The Neumann gap of a polyomino of 17 squares

· · A B · ·
C D E F G H
I J K · · L
M N O P · ·
Q · · · · ·

With ∂ψ/∂n = 0 on the boundary of these 17 unit squares, the continuum −∇² has λ₁ = 0. Bound λ₂. How good are the upper bounds from its area and moments?

Bounds are rounded outwards (lower ones down, upper ones up). Widths and ratios come from the printed bounds.

Let m be the mean of ψ on a square. Over adjacent pairs, Σ(m − m′)² ≤ ∫|∇ψ|², and the variance within the squares is at most ∫|∇ψ|²/π². Adding the variances between and within them gives 1/λ₂ ≤ 1/a + 1/π², where a is the gap of the squares' graph Laplacian.

Dropping BF, IJ, JK, MN and NO leaves a tree. Join every pair of squares by its path. By Cauchy–Schwarz, 17/a is at most the largest total length of the paths through one link.

link | smaller side | sizes | each side's summed distances to it | total length
DE | CDIJMNQ | 7, 10 | 13, 19 | 7×10 + 10×13 + 7×19 = 333
CD | CIMQ | 4, 13 | 6, 32 | 4×13 + 13×6 + 4×32 = 258
EF | FGHL | 4, 13 | 6, 29 | 4×13 + 13×6 + 4×29 = 246
CI | IMQ | 3, 14 | 3, 45 | 3×14 + 14×3 + 3×45 = 219
FG | GHL | 3, 14 | 3, 42 | 3×14 + 14×3 + 3×42 = 210
EK | KOP | 3, 14 | 3, 33 | 3×14 + 14×3 + 3×33 = 183
IM | MQ | 2, 15 | 1, 59 | 2×15 + 15×1 + 2×59 = 163
GH | HL | 2, 15 | 1, 56 | 2×15 + 15×1 + 2×56 = 157
KO | OP | 2, 15 | 1, 47 | 2×15 + 15×1 + 2×47 = 139
DJ | JN | 2, 15 | 1, 39 | 2×15 + 15×1 + 2×39 = 123
AE | AB | 2, 15 | 1, 36 | 2×15 + 15×1 + 2×36 = 117
MQ | Q | 1, 16 | 0, 74 | 16 + 74 = 90
HL | L | 1, 16 | 0, 71 | 16 + 71 = 87
OP | P | 1, 16 | 0, 62 | 16 + 62 = 78
JN | N | 1, 16 | 0, 54 | 16 + 54 = 70
AB | B | 1, 16 | 0, 51 | 16 + 51 = 67

So a ≥ 17/333 and λ₂ ≥ 0.0507. The full Laplacian has the diagonal (2, 2, 2, 3, 4, 3, 2, 2, 3, 4, 3, 1, 3, 3, 3, 1, 1). With 0.13 taken off it, the pivots are 1.87, 1.34, 1.87, 2.34, 2.69, 1.39, 1.15, 1.00, 2.17, 2.51, 1.23, −0.298, 2.29, 1.80, 1.70, 0.282, 0.0066. Only L's is negative, so a > 0.13 and λ₂ ≥ 0.128. From above, try a bilinear ψ with these corner values:

  ·   ·   4   5   6   ·   ·
 −7  −6   0   4  10  19  22
 −8  −7  −4   1  12  21  23
 −9  −9  −7  −7  −9  24  24
−11 −10  −9  −8  −8   ·   ·
−11 −12   ·   ·   ·   ·   ·

Summed from A to Q, ∫|∇ψ|² = (84 + 112 + 12 + 168 + 196 + 460 + 510 + 52 + 16 + 76 + 244 + 34 + 16 + 28 + 16 + 10 + 10)/6 = 1022/3, ∫ψ² = (420 + 1456 + 1770 + 732 + 100 + 1864 + 8904 + 16282 + 2458 + 1678 + 766 + 19060 + 3430 + 2770 + 2170 + 2308 + 4360)/36 = 17632/9 and ∫ψ = 1/2. Without its mean, ψ gives λ₂ ≤ 0.174. On triangles of diameter h, Crouzeix–Raviart elements with Liu's correction, and conforming linear ones, give these lower and upper bounds:

h | edges | lower | upper | width/upper | time
1 | 115 | 0.138 | 0.176 | 22% | 10 ms
1/2 | 434 | 0.149 | 0.164 | 9.1% | 20 ms
1/4 | 1684 | 0.1531 | 0.1587 | 3.5% | 40 ms
1/8 | 6632 | 0.1548 | 0.1570 | 1.4% | 0.3 s (also bounding λ₃ to λ₆)

From the picture's lower left corner, the centroid is (5/2, 93/34), the variances of x and y are 545/204 and 4585/3468, and their covariance is 11/17. So 3x + y, less its mean, gives λ₂ ≤ 0.342, which is 2.2 times the table's 0.1570. The disc of equal area (Szegő–Weinberger) gives 1.8412²π/17 ≤ 0.627, or 4.0 times.